Second-order bounds on the π population of C3 in tropone

Tropone, C₇H₆O, is the planar ring C(O)–CH–CH–CH–CH–CH–CH, numbered 1 to 7 in that order, with O8 on C1. The ring atoms lie on a circle in the yz plane, with z pointing from its centre to C1 and numbers increasing from +z towards +y, and outside bonds are radial. Its bonds, and their symmetric copies, are C1–C2 = 1.47, C2–C3 = 1.37, C3–C4 = 1.43, C4–C5 = 1.37, C1–O8 = 1.24 and C–H = 1.09 Å. Ĥ is the Coulomb Hamiltonian of 8 π electrons (48 more are frozen) in 8 orbitals: π₁² π₂² π₃² π₄² of Hartree–Fock (RHF) in cc-pVDZ, and the 4 virtual π combinations closest to the STO-3G space. Its rounded integrals define a finite-basis problem, not the continuum one. Energies are in Eh, with totals counted from E(RHF) = −343.411 Eh. The Fock levels are π₁ −0.544 (31% on C1), π₂ −0.470 (24% each on C4 and C5), π₃ −0.402 (27% each on C3 and C6), π₄ −0.313, π₅ 0.132 (23% each on C2 and C7), π₆ 0.164 (27% on C1), π₇ 0.397 (26% each on C4 and C5) and π₈ 0.412 (34% on C1). Percentages are uncertified weights of orbitals on atoms and, below, of vectors in excitations i → a of the RHF determinant (only the largest are listed).

ψ is the lowest of 900 ¹A₁ states (in C₂v), and A is the π population of C3, the number of electrons in its atomic orbital, averaged over its C₂v images. Operators are projected on these states. Atomic orbitals are the valence STO-3G functions, projected on the active orbitals and Löwdin-orthogonalized. Enclose ⟨A⟩ in ψ with a width quadratic in the error of the trial states φ: the normalized Møller–Plesset wavefunctions through a given order. A sharp floor under the second level may be used. Bounds are rounded outwards. Widths are taken from the printed bounds; other table entries, intermediate steps and diagnostics use unrounded values.

As exceptions, shares of the width and ratios quoted in the text come from the printed numbers. The bound s on the sine of φ's angle to ψ is rounded up.

The one-electron matrix of A has the rounded eigenvalues 0 (×6), 0.5 (×2). Filling the unrounded ones from either end with 4 pairs gives A₋ = 0 ≤ A ≤ A₊ = 2. The second ¹A₁ level (36% π₄ → π₆), rounded down, is β = 0.149. A verified Cholesky factorization of Ĥ − β plus a rank-one term proves that only ψ lies below it (this step needs the whole matrix, and is not timed below). Let E and a be the means in φ, r = (Ĥ − E)φ, σ = ‖r‖ and f = (A − a)φ. By Temple and Eckart, the sine of φ's angle to ψ is at most s = σ/√(σ² + (β − E)²).

For x ⊥ φ, subtracting [Ĥ, |x⟩⟨φ| − |φ⟩⟨x|] from A leaves ⟨A⟩ unchanged since ψ is an eigenstate (the hypervirial theorem). In φ, the mean becomes a′ = a − 2⟨r, x⟩ and the spread ρ = ‖f − Kx‖, where K is Ĥ − E projected off φ. Splitting ψ along and across φ then puts ⟨A⟩ between a′ ∓ 2sρ + s²(A∓ − a′ ∓ 2σ‖x‖), and solving Kx ≈ f removes the term linear in s.

Order 6 has E = −0.1004 and σ = 0.009342, so s = 0.009342/√(0.009342² + 0.2494²) ≈ 0.0375. It has a = 0.95872, ‖f‖ = 0.4143 and ⟨r, f⟩ = −0.000112. On f, K has mean 0.53620 and root mean square 0.54680, so the best multiple is x = (0.53620/0.54680²) f = 1.79 f, with ρ = 0.4143×√(1 − (0.53620/0.54680)²) ≈ 0.0812. With x minimizing ρ among m vectors f, Kf, …:
m | ms | ρ | ‖x‖ | a′ | 2sρ | lower | upper
0 | – | 0.414 | 0 | 0.95872 | 0.0310 | 0.926 | 0.992
1 | 6 | 0.0812 | 0.743 | 0.95912 | 0.00608 | 0.951 | 0.967
2 | 18 | 0.0316 | 0.801 | 0.95940 | 0.00237 | 0.9556 | 0.9633
4 | 33 | 0.00891 | 0.820 | 0.95956 | 0.000667 | 0.9575 | 0.9618
8 | 48 | 0.000939 | 0.823 | 0.95962 | 7.03×10⁻⁵ | 0.9581 | 0.9612
16 | 71 | 1.51×10⁻⁵ | 0.823 | 0.95963 | 1.13×10⁻⁶ | 0.9582 | 0.9612

At m = 8 the bounds are 0.95962 − 7.03×10⁻⁵ − 0.00140×(0.960 + 0.015) and 0.95962 + 7.03×10⁻⁵ + 0.00140×(1.040 + 0.015). The two terms in ρ are then 4.5% of the width, against 94% at m = 0. The last x is 24% π₃ → π₇, 20% π₂ → π₆ and 16% π₃ → π₅, and its largest contributions to a′ − a are −0.00020 (π₄ → π₆), 0.00017 (π₃ → π₅) and 0.00012 (π₃² π₄ → π₅² π₆).

Diagonalization gives 0.95963, from which these errors are counted. Each row uses the first m within 15% of its best width (before clipping to A's range), and the last column divides its width by 0.0161, the distance from RHF's 0.9435 to the uncertified true 0.9596 (A₋ or A₊ marks a bound no better than that):
φ | dimension | σ | s | error of a | of the last a′ | width at m = 0 | m used | lower | upper | relative width
RHF | 1 | 0.276 | 0.881 | −0.016 | 0.011 | 2.0 | 2 | A₋ | A₊ | 120
order 1 | 81 | 0.124 | 0.482 | −0.015 | 0.0016 | 1.5 | 4 | 0.66 | 1.28 | 39
order 2 | 611 | 0.0703 | 0.279 | −0.0093 | 0.00025 | 0.65 | 4 | 0.86 | 1.06 | 12
order 3 | 891 | 0.0428 | 0.171 | −0.0054 | 5.4×10⁻⁵ | 0.35 | 4 | 0.924 | 0.996 | 4.5
order 4 | 900 | 0.0263 | 0.106 | −0.0031 | 1.8×10⁻⁵ | 0.21 | 8 | 0.948 | 0.972 | 1.5
order 6 | 900 | 0.00934 | 0.0375 | −0.00091 | 1.3×10⁻⁶ | 0.066 | 8 | 0.9581 | 0.9612 | 0.19
order 8 | 900 | 0.00298 | 0.0120 | −0.00016 | −1.8×10⁻⁷ | 0.021 | 8 | 0.95947 | 0.95980 | 0.020

From order 1 to order 8, s falls 40-fold, the plain width 71-fold and the corrected one 1900-fold. The RHF value, 0.943526, is first excluded by order 4, and order 8 proves that correlation in this space raises ⟨A⟩ by 0.01594 to 0.01628. Of the uncertified shift, 0.0161, changes of occupation (chiefly π₂ −0.058, π₃ −0.073, π₄ −0.110, π₅ +0.110 and π₆ +0.093) supply 0.0040. The other 0.0121 is off-diagonal, A_pq times the density matrix, with its largest terms from π₄–π₆ (2×0.0976×0.0821 ≈ 0.016), π₂–π₆ (2×0.141×0.0258 ≈ 0.0073) and π₃–π₅ (2×0.132×(−0.0268) ≈ −0.0071).